A wire network of eight cells at flux 2/5 per square

1 2 3
4 5 ·
6 7 8

Equal digits mark the unit squares of one cell, and thin wires follow the cells' outlines. With f = 2/5 flux quanta per square, bound the lowest eigenvalue λ of (−i d/ds − a)², where a is the vector potential along a wire and junctions are Kirchhoff. In a superconductor, λ sets the Little–Parks shift of Tc.

Bounds are rounded outwards (lower ones down, upper ones up). Percentages come from the printed bounds.

From the picture's lower left corner, the junctions are at A(1, 3), B(2, 3), C(0, 2), D(1, 2), E(2, 2), F(0, 1), G(1, 1), H(2, 1), I(1, 0), J(2, 0). A ring of length P whose flux is δ from an integer costs at least (2πδ/P)². Share out each wire's kinetic energy among rings:

cells enclosed | wires | P | flux | level | share | share×level ≥
1 | AC AD CD | 4 | 2/5 | π²/25 | 1/2 | 0.197
2 | AB AD BE DE | 4 | 2/5 | π²/25 | 1/2 | 0.197
3 | BE BE′ | 4 | 2/5 | π²/25 | 1/2 | 0.197
4 | CD CF DG FG | 4 | 2/5 | π²/25 | 1/2 | 0.197
5 | DE DG EH GH | 4 | 2/5 | π²/25 | 1/2 | 0.197
6 | FG FI GI | 4 | 2/5 | π²/25 | 1/2 | 0.197
7 | GH GI HJ IJ | 4 | 2/5 | π²/25 | 1/2 | 0.197
8 | HJ HJ′ | 4 | 2/5 | π²/25 | 1/2 | 0.197
1, 2, 3, 4, 5, 6, 7, 8 | AB AC BE′ CF EH FI HJ′ IJ | 14 | 16/5 | π²/1225 | 1/2 | 0.004

No wire's shares may exceed 1 in all, and each wire collects share×level from every ring through it. The phase θ is for later.

wire | cells beside it | ℓ | θ = 2πf∫x dy | share used | cost per probability
AB | 2 | 1 | 0 | 1 | 0.197 + 0.004 = 0.201
AC | 1 | 2 | 0 | 1 | 0.197 + 0.004 = 0.201
AD | 1, 2 | 1 | −4π/5 | 1 | 0.197 + 0.197 = 0.394
BE | 2, 3 | 1 | −8π/5 | 1 | 0.197 + 0.197 = 0.394
BE′ | 3 | 3 | −12π/5 | 1 | 0.197 + 0.004 = 0.201
CD | 1, 4 | 1 | 0 | 1 | 0.197 + 0.197 = 0.394
CF | 4 | 1 | 0 | 1 | 0.197 + 0.004 = 0.201
DE | 2, 5 | 1 | 0 | 1 | 0.197 + 0.197 = 0.394
DG | 4, 5 | 1 | −4π/5 | 1 | 0.197 + 0.197 = 0.394
EH | 5 | 1 | −8π/5 | 1 | 0.197 + 0.004 = 0.201
FG | 4, 6 | 1 | 0 | 1 | 0.197 + 0.197 = 0.394
FI | 6 | 2 | 0 | 1 | 0.197 + 0.004 = 0.201
GH | 5, 7 | 1 | 0 | 1 | 0.197 + 0.197 = 0.394
GI | 6, 7 | 1 | −4π/5 | 1 | 0.197 + 0.197 = 0.394
HJ | 7, 8 | 1 | −8π/5 | 1 | 0.197 + 0.197 = 0.394
HJ′ | 8 | 3 | −12π/5 | 1 | 0.197 + 0.004 = 0.201
IJ | 7 | 1 | 0 | 1 | 0.197 + 0.004 = 0.201

The cheapest wire bounds the whole, so λ ≥ 0.201, set by AB, AC, BE′, CF, EH, FI, HJ′ and IJ. From above, London's trial state has constant modulus. If its phase winds (0, 1, 0, 1, 0, 0, 1, 0) times around the cells, its loop currents 2πj obey Kirchhoff's equations, with lengths as resistances and winding − flux as the source:

4j₁ − j₂ − j₄ = −2/5
−j₁ + 4j₂ − j₃ − j₅ = 1 − 2/5
−j₂ + 4j₃ = −2/5
−j₁ + 4j₄ − j₅ − j₆ = 1 − 2/5
−j₂ − j₄ + 4j₅ − j₇ = −2/5
−j₄ + 4j₆ − j₇ = −2/5
−j₅ − j₆ + 4j₇ − j₈ = 1 − 2/5
−j₇ + 4j₈ = −2/5

Thus j ≈ (−0.0372, 0.1216, −0.0696, 0.1297, −0.0068, −0.0372, 0.1216, −0.0696), and Σj×(right side) ≈ 0.3119. Times 4π², over the total length 23, this gives λ ≤ 0.5354. The windings (0, 0, 1, 1, 0, 0, 1, 0) give the next-lowest value, 0.6156.

Solving on each wire gives an exact count. The levels below k² number Σ⌊kℓ/π⌋ plus the negative pivots of the Hermitian matrix with diagonal Σ cot kℓ and off-diagonals −Σexp(iθ)/sin kℓ.

Here every kℓ is below π, so only the pivots count.

k | pivots, A to J | count
0.6623 | 2.82, 1.18, 2.14, 2.99, 2.16, 1.25, 3.14, 1.40, 1.22, 0.0038 | 0
0.6624 | 2.82, 1.18, 2.14, 2.99, 2.16, 1.25, 3.14, 1.40, 1.22, −0.0011 | 1

The count gives 0.43864 ≤ λ ≤ 0.43878. The rings reach 46% of that upper bound, and London's exceeds it by 22%.

The three methods at this and other fields:

flux f | rings' bound, best shares | λ | London's bound | windings
1/12 | 0.0333 | 0.0593 to 0.0594 | 0.0603 | (0, 0, 0, 0, 0, 0, 0, 0)
1/6 | 0.111 | 0.210 to 0.211 | 0.242 | (0, 0, 0, 0, 0, 0, 0, 0)
1/4 | 0.178 | 0.327 to 0.328 | 0.424 | (0, 0, 0, 0, 1, 0, 0, 0)
1/3 | 0.148 | 0.409 to 0.410 | 0.548 | (0, 1, 0, 0, 0, 0, 1, 0)
2/5 | 0.201 | 0.43864 to 0.43878 | 0.536 | (0, 1, 0, 1, 0, 0, 1, 0)
5/12 | 0.225 | 0.441 to 0.442 | 0.530 | (0, 1, 0, 1, 0, 0, 1, 0)
1/2 | 0.308 | 0.489 to 0.490 | 0.570 | (0, 1, 0, 1, 0, 0, 1, 0)